Ground-state positivity for the XY model on a star with five arms

Each site has a spin ½ with Pauli matrices X, Y, Z, and a string is a product of these. Without a trial state, bound ⟨O⟩ from below in every ground state, for
  H = 3X₁X₂ + 3X₁X₃ + 3X₁X₄ + 3X₁X₅ + 3X₁X₆ + 2Y₁Y₂ + 2Y₁Y₃ + 2Y₁Y₄ + 2Y₁Y₅ + 2Y₁Y₆
    O = −Y₁Y₆

Lower bounds are rounded down. Percentages come from the rounded numbers as printed.

No operator A can lower a ground state's energy E₀, so ⟨A†[H, A]⟩ = ⟨A†(H − E₀)A⟩ ≥ 0. Write Re for the Hermitian part. Take
  A₁ = 5X₆ + iY₁Z₆
    [H, A₁] = −6Z₁X₂Z₆ − 6Z₁X₃Z₆ − 6Z₁X₄Z₆ − 6Z₁X₅Z₆ − 20iY₁Z₆ − 4X₆
    Re(A₁†[H, A₁]) = −40 − 6X₁X₂ − 6X₁X₃ − 6X₁X₄ − 6X₁X₅ − 104Y₁Y₆
Let W = 7Re(A₁†[H, A₁]), and compare it with O term by term:
operator | coefficient in W | in 728·O
Y₁Y₆ | 7·(−104) = −728 | −728
X₁X₂ | 7·(−6) = −42 | 0
X₁X₃ | 7·(−6) = −42 | 0
X₁X₄ | 7·(−6) = −42 | 0
X₁X₅ | 7·(−6) = −42 | 0
1 | 7·(−40) = −280 | 0
So 728·O = W + 280 + 42X₁X₂ + 42X₁X₃ + 42X₁X₄ + 42X₁X₅. As ⟨W⟩ ≥ 0 and no string's mean exceeds 1 in size, ⟨O⟩ ≥ (280 − 42 − 42 − 42 − 42)/728 = 2/13 ≥ 0.1538.

Numerically (uncertified) the mean is 0.240, of which the bound proves 64%.